Lattice gas on the edge-decorated honeycomb lattice, with V₁, V₂, V₃, V₄, ε_A and ε_B

The infinite edge-decorated honeycomb lattice has sites (2,0), (0,2) of type A and (3,0), (1,1), (0,3) of type B, repeated with periods (2,2) and (−2,4), with metric R² = x² + xy + y². Each site has an occupation n = 0 or 1, and H = Σ V nᵢnⱼ, counting each pair once, with couplings labelled by symmetry class. A particle also costs ε_A on type A and ε_B on type B.

class | R² | example | pairs per site
1 | 1 | (2,0) to (1,1), A–B | 6/5
2 | 3 | (3,0) to (1,1), B–B | 6/5
3 | 4 | (2,0) to (0,2), A–A | 3/5
4 | 7 | (0,2) to (3,0), A–B | 12/5

Bound the least energy per site E₀ at each density θ from 0 to 1, for (V₁, V₂, V₃, V₄, ε_A, ε_B) = (5, 2, 1, 1, 5, 0), (10, 7, −11, 4, 0, 10) and (10, 8, 6, 11, 0, 4).

With spatial averages θ = ⟨n⟩ and P = ⟨nᵢnⱼ⟩, the energy per site is E = (6/5)V₁P₁ + (6/5)V₂P₂ + (3/5)V₃P₃ + (12/5)V₄P₄ + (2/5)ε_A θ_A + (3/5)ε_B θ_B. An inequality that holds in every state of a small cluster can be averaged over all the cluster's symmetry images. That makes it a linear constraint on these moments in any configuration, periodic or not. Below, a, b, c, … are the values on a cluster's sites, in order, and brackets give the classes of their pairs. Coexisting domains of two structures attain the chord between their points (θ, E). Kanamori's method proves a chord to be E₀ by writing E minus the chord as a sum of nonnegative terms. Overall θ = (2θ_A + 3θ_B)/5.

For (5, 2, 1, 1, 5, 0), E = 2θ_A + 6P₁ + (12/5)P₂ + (3/5)P₃ + (12/5)P₄. A search of periodic cells suggests these structures, with moments (θ_A, θ_B, P₁, P₂, P₃, P₄):
I: the empty lattice; (0, 0, 0, 0, 0, 0); θ = 0, E = 0
II: particles only where x − y ≡ 0 mod 6 (5-site cell); (0, 1/3, 0, 0, 0, 0); θ = 1/5, E = 0
III: particles only where x + y ≡ 1 mod 2 (5-site cell); (0, 2/3, 0, 1/3, 0, 0); θ = 2/5, E = 4/5
IV: vacancies on type A and particles on type B; (0, 1, 0, 1, 0, 0); θ = 3/5, E = 12/5
V: vacancies only where x − y ≡ 2 mod 3 (5-site cell); (1/2, 1, 1/2, 1, 0, 1/2); θ = 4/5, E = 38/5
VI: the full lattice; (1, 1, 1, 1, 1, 1); θ = 1, E = 67/5

Chord I–II is exact, as E = 2θ_A + 6P₁ + (12/5)P₂ + (3/5)P₃ + (12/5)P₄ ≥ 0.
On the equilateral triangle a (2,−1), b (3,0), c (1,1) [types BBB; all pairs in class 2], the integer N = a+b+c has ⟨N⟩ = 3θ_B and ⟨N²⟩ = 3θ_B + 6P₂, so (N−1)(N−2) ≥ 0 gives L₁ = 1 − 3θ_B + 3P₂ ≥ 0.
Chord II–III is exact, as E − (4θ − 4/5) = (4/5)L₁ + (2/5)θ_A + 6P₁ + (3/5)P₃ + (12/5)P₄ ≥ 0.
On the triangle a (2,0), b (3,0), c (1,1) [types ABB; ab, ac in class 1; bc in 2], (a+b+c−1)(a+b+c−2) ≥ 0 gives L₂ = 1 − θ_A − 2θ_B + 2P₁ + P₂ ≥ 0.
Chord III–IV is exact, as E − (8θ − 12/5) = (12/5)L₂ + (6/5)θ_A + (6/5)P₁ + (3/5)P₃ + (12/5)P₄ ≥ 0.
On (3,0), (0,2) [types BA; in class 4], L₃ = ⟨(1−a)(1−b)⟩ = 1 − θ_A − θ_B + P₄ ≥ 0.
On (2,0), (1,1) [types AB; in class 1], L₄ = ⟨(1−a)(1−b)⟩ = 1 − θ_A − θ_B + P₁ ≥ 0.
On (3,0), (1,1) [types BB; in class 2], L₅ = ⟨(1−a)(1−b)⟩ = 1 − 2θ_B + P₂ ≥ 0.
Chord IV–V is exact, as E − (26θ − 66/5) = (12/5)L₃ + 6L₄ + (12/5)L₅ + (12/5)(1 − θ_B) + (3/5)P₃ ≥ 0.
On (2,0), (0,2) [types AA; in class 3], L₆ = ⟨(1−a)(1−b)⟩ = 1 − 2θ_A + P₃ ≥ 0.
Chord V–VI is exact, as E − (29θ − 78/5) = (12/5)L₃ + 6L₄ + (12/5)L₅ + (3/5)L₆ + (21/5)(1 − θ_B) ≥ 0.

So at chemical potential μ the ground state has θ = 1/5 for 0 < μ < 4, θ = 2/5 for 4 < μ < 8, θ = 3/5 for 8 < μ < 26 and θ = 4/5 for 26 < μ < 29. A linear program at fixed θ also bounds E₀, starting from the range that the one-site moments leave each term alone (Fréchet's inequalities). The table gives its bound at the θ of II, III, IV and V as larger clusters are admitted, and the worst gap there, relative to the 363/125 by which IV beats a random arrangement with the same θ, which has E = 663/125.

θ | 1/5 | 2/5 | 3/5 | 4/5 | gap
each term alone (Fréchet) | 0 | 1/2 | 12/5 | 38/5 | 10%
plus L on ≤ 3 sites | 0 | 4/5 | 12/5 | 38/5 | 0

For (10, 7, −11, 4, 0, 10), E = 6θ_B + 12P₁ + (42/5)P₂ − (33/5)P₃ + (48/5)P₄. The candidates are:
I: θ = 0, E = 0
VII: particles on type A and vacancies on type B; (1, 0, 0, 0, 1, 0); θ = 2/5, E = −33/5
VIII: vacancies only where x + y ≡ 1 mod 2 (5-site cell); (1, 1/3, 1/3, 0, 1, 1/3); θ = 3/5, E = 13/5
IX: vacancies only where x − y ≡ 0 mod 6 (5-site cell); (1, 2/3, 2/3, 1/3, 1, 2/3); θ = 4/5, E = 73/5
VI: θ = 1, E = 147/5

On the sites of L₆, L₇ = ⟨a(1−b)⟩ = θ_A − P₃ ≥ 0.
Chord I–VII is exact, as E + (33/2)θ = (33/5)L₇ + (159/10)θ_B + 12P₁ + (42/5)P₂ + (48/5)P₄ ≥ 0.
Chord VII–VIII is exact, as E − (46θ − 25) = (48/5)L₃ + 12L₄ + (16/5)L₇ + (42/5)P₂ + (17/5)(1 − P₃) ≥ 0.
Chord VIII–IX is exact, as E − (60θ − 167/5) = (14/5)L₁ + (48/5)L₃ + 12L₄ + (12/5)(1 − θ_A) + (33/5)(1 − P₃) ≥ 0.
Chord IX–VI is exact, as E − (74θ − 223/5) = (48/5)L₃ + 12L₄ + (42/5)L₅ + 8(1 − θ_A) + (33/5)(1 − P₃) ≥ 0.
So θ = 2/5 for −33/2 < μ < 46, θ = 3/5 for 46 < μ < 60 and θ = 4/5 for 60 < μ < 74.

For (10, 8, 6, 11, 0, 4), E = (12/5)θ_B + 12P₁ + (48/5)P₂ + (18/5)P₃ + (132/5)P₄. The candidates are:
I: θ = 0, E = 0
X: particles only where x − y ≡ 1 mod 3 (5-site cell); (1/2, 0, 0, 0, 0, 0); θ = 1/5, E = 0
VII: θ = 2/5, E = 18/5
IV: θ = 3/5, E = 12
V: θ = 4/5, E = 156/5
VI: θ = 1, E = 54

Chord I–X is exact, as E = (12/5)θ_B + 12P₁ + (48/5)P₂ + (18/5)P₃ + (132/5)P₄ ≥ 0.
On a (2,−1), b (2,0), c (3,0), d (1,1), e (0,2) [types BABBA; ab, bc, bd, de in 1; ac, ad, cd in 2; be in 3; ae, ce in 4], N = a+b+c+d+e has ⟨N⟩ = 2θ_A + 3θ_B and ⟨N²⟩ = 2θ_A + 3θ_B + 8P₁ + 6P₂ + 2P₃ + 4P₄, so (N−1)(N−2) ≥ 0 gives L₈ = 1 − 2θ_A − 3θ_B + 4P₁ + 3P₂ + P₃ + 2P₄ ≥ 0.
Chord X–VII is exact, as E − (18θ − 18/5) = (4/5)L₆ + (14/5)L₈ + (4/5)P₁ + (6/5)P₂ + (104/5)P₄ ≥ 0.
On (2,0), (1,1), (0,2) [types ABA; ab, bc in 1; ac in 3], (a+b+c−1)(a+b+c−2) ≥ 0 gives L₉ = 1 − 2θ_A − θ_B + 2P₁ + P₃ ≥ 0.
On (2,−1), (3,0), (0,2) [types BBA; ab in 2; ac, bc in 4], (a+b+c−1)(a+b+c−2) ≥ 0 gives L₁₀ = 1 − θ_A − 2θ_B + P₂ + 2P₄ ≥ 0.
Chord VII–IV is exact, as E − (42θ − 66/5) = (12/5)L₂ + (18/5)L₉ + (36/5)L₁₀ + 12P₄ ≥ 0.
Chord IV–V is exact, as E − (96θ − 228/5) = (132/5)L₃ + (36/5)L₄ + (48/5)L₅ + (12/5)L₉ + (6/5)P₃ ≥ 0.
Chord V–VI is exact, as E − (114θ − 60) = (132/5)L₃ + 12L₄ + (48/5)L₅ + (18/5)L₆ + (42/5)(1 − θ_B) ≥ 0.
So θ = 1/5 for 0 < μ < 18, θ = 2/5 for 18 < μ < 42, θ = 3/5 for 42 < μ < 96 and θ = 4/5 for 96 < μ < 114.

The searches whose results were kept took 0.01 s, with candidate clusters and inequalities already listed.